Energy bounds for the spin-3/2 XX–Heisenberg chain with correlated random bonds

An infinite chain has spins Sₙ of length 3/2 (ħ = 1). A bond of type A adds 0.75 (SˣₙSˣₙ₊₁ + SʸₙSʸₙ₊₁) to H, and one of type B adds Sₙ·Sₙ₊₁. The letters form a Markov chain: A follows A with probability 1/4, and follows B with probability 1. Bound the ground-state energy per site, e.

Bounds are rounded outwards (lower ones down, upper ones up). Gaps and percentages come from the printed numbers.

A and B have frequencies 4/7 and 3/7. Share each term equally among the windows of three spins that hold it. H is the sum of the windows' operators, so e is at least the mean of their lowest levels.

bonds | frequency | operator | lowest level
AA | 1/7 | 0.375 (Sˣ₁Sˣ₂ + Sʸ₁Sʸ₂) + 0.375 (Sˣ₂Sˣ₃ + Sʸ₂Sʸ₃) | −1.9082
AB | 3/7 | 0.375 (Sˣ₁Sˣ₂ + Sʸ₁Sʸ₂) + 0.5 S₂·S₃ | −2.4952
BA | 3/7 | 0.5 S₁·S₂ + 0.375 (Sˣ₂Sˣ₃ + Sʸ₂Sʸ₃) | −2.4952

So e ≥ −2.4114.

On four spins equal shares give −2.3923. Shares may depend on the word, if they still add up along the chain. These optimized and rounded ones do better:

bonds | frequency | operator | lowest level
AAA | 1/28 | 0.1 (Sˣ₁Sˣ₂ + Sʸ₁Sʸ₂) + 0.55 (Sˣ₂Sˣ₃ + Sʸ₂Sʸ₃) + 0.1 (Sˣ₃Sˣ₄ + Sʸ₃Sʸ₄) | −1.9015
AAB | 3/28 | 0.1 (Sˣ₁Sˣ₂ + Sʸ₁Sʸ₂) + 0.65 (Sˣ₂Sˣ₃ + Sʸ₂Sʸ₃) + 0.5 S₃·S₄ | −3.3585
ABA | 3/7 | 0 | 0
BAA | 3/28 | 0.5 S₁·S₂ + 0.65 (Sˣ₂Sˣ₃ + Sʸ₂Sʸ₃) + 0.1 (Sˣ₃Sˣ₄ + Sʸ₃Sʸ₄) | −3.3585
BAB | 9/28 | 0.5 S₁·S₂ + 0.75 (Sˣ₂Sˣ₃ + Sʸ₂Sʸ₃) + 0.5 S₃·S₄ | −4.8464

So e ≥ −2.3454.

From above, cut the chain into blocks in symmetrized ground states, so that cut bonds average to zero. For example, open blocks have ground energies −2.102 for A, −3.750 for B, −5.665 for AAA, −6.892 for AAB, −6.657 for ABA and −8.228 for BAB. Cuts chosen from left to right, each after seeing the bonds of the longest allowed block and the next bond, give e ≤ −1.667 for blocks of up to 2 spins, −1.923 for 4 and −2.029 for 6.

In the optimized lower bounds below, each window may pass to the next any operator on their common spins, which can beat the shares printed above. A gap is the distance to −2.029, as a fraction of |e| ≈ 2.029.

spins | words | equal shares | gap | optimized | gap | time
3 | 3 | −2.4114 | 19% | −2.375 | 17% | 0.4 s
4 | 5 | −2.3923 | 18% | −2.338 | 15% | 3 s

Hence −2.338 ≤ e ≤ −2.029. The lower bound comes from the optimized windows of four spins in this table, by a separate certificate that is not printed. As an uncertified estimate, a matrix-product state on a typical sample of 1500 bonds has −2.252 per site, which suggests that roughly 72% of this gap is the upper bound's.